Weighted cluster bounds for the Hubbard model with correlated hopping on the three-leg ladder at n = 1

Spin-½ electrons move on an infinite one-dimensional lattice with sites A, B and C in each cell. Each cell's bonds, with the far end's cell offset in brackets, are of three types:
  α (legs): A–A(1), C–C(1)
  β (legs): B–B(1)
  γ (rungs): A–B, B–C
Coordination numbers are 3 for A and C, and 4 for B.

  H = Σ_bonds [−t T_ij + κ(X_ij + X_ji)] + Σ_sites U d_i,

with T_ij = Σ_σ (c†_iσ c_jσ + h.c.), n_i = n_i↑ + n_i↓, d_i = n_i↑ n_i↓ and X_ij = Σ_σ (c†_iσ c_jσ + h.c.) n_i,−σ. Here t = 1, κ = 0.8 and U = 8. There is n = 1 electron per site, and e is the ground-state energy per site. How well do clusters of 2 to 7 sites bound e from below?

Bounds are rounded outwards (lower ones down, upper ones up), and levels are rounded down unless marked “about”. Unless stated otherwise, gaps and percentages come from the printed numbers.

Single bonds. Sharing each site's terms equally among its bonds writes H − μ Σ n_i, with μ = 4, as a sum of two-site operators h.
  α, 2 per cell (1 = A, 2 = A): h = −T_12 + 0.8(X_12 + X_21) + (8/3)(d_1 + d_2) − (4/3)(n_1 + n_2). With N = 0 to 4 electrons the lowest levels are 0, −7/3, −4/3 − (2/15)√109 ≥ −2.7254, −29/15 and 0.
  β, 1 per cell (1 = B, 2 = B): h = −T_12 + 0.8(X_12 + X_21) + 2(d_1 + d_2) − (n_1 + n_2). The levels are 0, −2, −1 − 0.2√29 ≥ −2.0771, −1.6 and 0.
  γ, 2 per cell (1 = A, 2 = B): h = −T_12 + 0.8(X_12 + X_21) + (8/3) d_1 + 2 d_2 − (4/3) n_1 − n_2. The levels are 0, −7/6 − (1/6)√37 ≥ −2.1805, −2.4, −7/6 − (1/30)√349 ≥ −1.7894 and 0.
A cell has ⟨Σ n_i⟩ = 3, so e ≥ [2 × (−2.7254) − 2.0771 + 2 × (−2.4) + 4 × 3]/3 = −0.1093.

Upper bounds come from trial states. Uncorrelated sites, filled at random so as to minimize just the on-site terms, have energy 0. A Hartree–Fock state in a doubled cell (local spins up to 0.50, hardly any net spin) gives e ≤ −0.01662. Matrix-product states of bond dimension 16, 40 and 100 give e ≤ −0.01902, −0.02004 and −0.02026. A gap is the distance from a lower bound to −0.02026, relative to the energy 0.02026 gained over the uncorrelated sites.

Anderson's clusters. Averaging a ground state over the lattice's symmetries keeps its energy and gives equivalent terms equal means. The equivalent sites are A ~ C. So if a cluster operator h has the same total coefficient, for each type of term, as one cell of H − μ Σ n_i, then 3e − 3μ = ⟨h⟩, which is at least the lowest level λ of h over all sectors of particle number and Sᶻ. Each bound has its own best μ, and a cluster's means refer to a mixture of the lowest states of h with the right density. Several clusters (I, II, …) may share h, and then their λ add. In equal sharing, each of them counts once for every symmetric copy that it has per cell. The table gives the lower bound on e when each total is shared equally, and when the shares are optimized. Sites are named by position, so B1 is site B of cell 1.
row | sites | shape | bonds | largest sector | equal weights | optimized | gap | seconds
(a) | A0 B0 A1; A0 B0 B1 | path; path | 1α 1γ; 1β 1γ | 9 | −0.06874 | −0.04921 | 143% | 0.2
(b) | A0 B0 A1 B1 | 4-ring | 1α 1β 2γ | 36 | −0.04585 | −0.04585 | 126% | <0.1
(c) | A0 B0 C0 A1 B1 | 4-ring, one dangling site | 1α 1β 3γ | 100 | −0.05740 | −0.04434 | 119% | 0.2
(d) | A0 B0 A1 B1 A2 | 4-ring, one dangling site | 2α 1β 2γ | 100 | −0.03858 | −0.03174 | 57% | 0.3
(e) | A0 B0 C0 A1 B1 C1 | two 4-rings | 2α 1β 4γ | 400 | −0.04387 | −0.04387 | 117% | 0.1
(f) | A0 A1 B1 A2 B2 A3 | 4-ring, two dangling sites | 3α 1β 2γ | 400 | −0.03976 | −0.03132 | 55% | 0.4
(g) | A0 B0 C0 A1 B1 C1 B2 | two 4-rings, one dangling site | 2α 2β 4γ | 1225 | −0.03932 | −0.03625 | 79% | 2
(h) | A0 B0 A1 B1 C1 A2 B2 | two 4-rings, one dangling site | 2α 2β 4γ | 1225 | −0.03553 | −0.02305 | 14% | 3
With equal weights (c), (e), (f) and (g) each lose to some smaller cluster. Optimized, (d) with 5 sites beats every equal-weight row. At equal size, optimized (f) beats (e) despite having fewer bonds.

Number the sites as listed, from 1. Row (a) has bonds α 13, γ 12 in I and β 23, γ 12 in II. Its optimized weights, at μ = 4.995, round to
  h on I = −2 T_13 − 1.323 T_12 + 1.683 X_13 + 1.517 X_31 + 1.079 X_12 + 1.029 X_21 + 13.697 d_1 + 1.999 d_3 + 0.515 d_2 − 8.796 n_1 − 0.988 n_3 − 0.349 n_2.
  h on II = −T_23 − 0.677 T_12 + 0.849 X_23 + 0.751 X_32 + 0.521 X_12 + 0.571 X_21 + 0.304 d_1 + 6.363 d_2 + 1.122 d_3 − 0.206 n_1 − 4.168 n_2 − 0.478 n_3.
With 0, 1, 2, … electrons the lowest levels are about 0.00, −9.46, −10.231, −10.230, −10.229, −9.41, −4.06 on I; 0.00, −4.52, −4.902, −4.902, −4.903, −4.38, −1.92 on II. The proved minima give e ≥ [−10.23076 − 4.90279 + 4.995 × 3]/3 ≥ −0.04952. A separate certificate, not shown, has less rounded coefficients, and its own minima over all particle numbers give −0.04921.

Row (c) has bonds α 14, β 25, γ 12 23 45. Its optimized weights, at μ = 4.918, round to
  h = −2 T_14 − T_25 − 1.12 T_12 − 0.372 T_23 − 0.508 T_45 + 1.649 X_14 + 1.551 X_41 + 0.856 X_25 + 0.744 X_52 + 0.907 X_12 + 0.28 X_32 + 0.413 X_45 + 0.898 X_21 + 0.308 X_23 + 0.394 X_54 + 10.418 d_1 + 0.083 d_3 + 5.499 d_4 + 6.574 d_2 + 1.426 d_5 − 6.608 n_1 − 0.058 n_3 − 3.17 n_4 − 4.319 n_2 − 0.599 n_5.
The levels are about 0.00, −7.86, −12.32, −14.57, −14.887, −14.887, −14.888, −14.29, −12.72, −10.16, −5.51. The proved minimum gives e ≥ [−14.88763 + 4.918 × 3]/3 ≥ −0.04455. A separate certificate with less rounded coefficients gives −0.04434.

Row (d) has bonds α 13 35, β 24, γ 12 34. Its optimized weights, at μ = 4.56, round to
  h = −1.04 T_13 − 0.96 T_35 − T_24 − 0.48 T_12 − 1.52 T_34 + 0.84 X_13 + 0.84 X_31 + 0.76 X_35 + 0.76 X_53 + 0.77 X_24 + 0.83 X_42 + 0.4 X_12 + 1.2 X_34 + 0.39 X_21 + 1.21 X_43 + 0.87 d_1 + 14.9 d_3 + 0.23 d_5 + 3.99 d_2 + 4.01 d_4 − 0.61 n_1 − 8.35 n_3 − 0.16 n_5 − 1.95 n_2 − 2.61 n_4.
The levels are about 0.00, −8.96, −12.16, −13.43, −13.777, −13.775, −13.771, −13.59, −12.59, −10.17, −3.36. The proved minimum gives e ≥ [−13.77701 + 4.56 × 3]/3 ≥ −0.03234. A separate certificate with less rounded coefficients gives −0.03174.

Row (f) has bonds α 12 24 46, β 35, γ 23 45. In its certificate, at μ = 4.637, h is the sum over rows of the coefficient times the average of the operators.
operators | equal share | mean at equal shares (uncertified) | optimized coefficient, rounded
T_ij on α bonds, total −2:
  T_12, T_46 | 2/3 | 0.18 | −1.164
  T_24 | 1/3 | 0.13 | −0.836
d_i on A and C, total 16:
  d_1, d_6 | 1/2 | 0.002 | 0.275
  d_2, d_4 | 1/2 | 0.01 | 15.725
X_ij on α bonds, total 3.2:
  X_12, X_64 | 1/3 | 0.09 | 0.941
  X_21, X_46 | 1/3 | 0.09 | 0.982
  X_24, X_42 | 1/3 | 0.06 | 1.277
n_i on A and C, total −9.274:
  n_1, n_6 | 1/2 | 1.00 | −0.183
  n_2, n_4 | 1/2 | 1.00 | −9.091
The terms that leave no choice add −T_35 − 2(T_23 + T_45)/2 + 8(d_3 + d_5)/2 + 1.6(X_35 + X_53)/2 + 1.6(X_23 + X_45)/2 + 1.6(X_32 + X_54)/2 − 4.637(n_3 + n_5)/2.
The levels are about 0.00, −5.84, −10.27, −12.91, −13.986, −14.005, −14.005, −14.005, −13.998, −13.00, −11.05, −7.83, −3.82. The proved minimum gives e ≥ [−14.00499 + 4.637 × 3]/3 = −0.03133. A separate certificate with less rounded coefficients gives −0.03132. Equal weights let ⟨T_12⟩ exceed ⟨T_24⟩ by 0.05, and the optimum brings both to about 0.14.

Reweighting (f) gains 0.00844, or 43% of its gap at equal weights. By the unrounded bounds of separate runs, reweighting only d_i gives 15% of that gain, only X_ij gives 2%, only T_ij gives 1% and only n_i gives under 1%. Reweighting all but d_i gives 2%, all but X_ij gives 99%, all but T_ij gives 99% and all but n_i gives 56%.

The gap 0.01106 of (f) splits among the terms of H by the difference of their uncertified means:
term | coefficient per site | mean in the bound | in the best trial state | part of the gap
T_ij on α bonds | −2/3 | 0.1370 | 0.1238 | 0.0088
T_ij on β bonds | −1/3 | 0.3350 | 0.1114 | 0.0745
T_ij on γ bonds | −2/3 | 0.1603 | 0.1228 | 0.0250
d_i on A and C | 16/3 | 0.0032 | 0.0023 | −0.0048
d_i on B | 8/3 | 0.0055 | 0.0029 | −0.0069
X_ij on α bonds | 16/15 | 0.0682 | 0.0618 | −0.0068
X_ij on β bonds | 8/15 | 0.1679 | 0.0555 | −0.0599
X_ij on γ bonds with i on A and C | 8/15 | 0.0829 | 0.0618 | −0.0113
X_ij on γ bonds with i on B | 8/15 | 0.0751 | 0.0610 | −0.0075

Result: −0.02305 ≤ e ≤ −0.02026, a gap of 14%. The lower bound comes from row (h), by a separate certificate that is not shown. The best mean-field energy found, −0.01662, is too high by 0.00364 to 0.00643.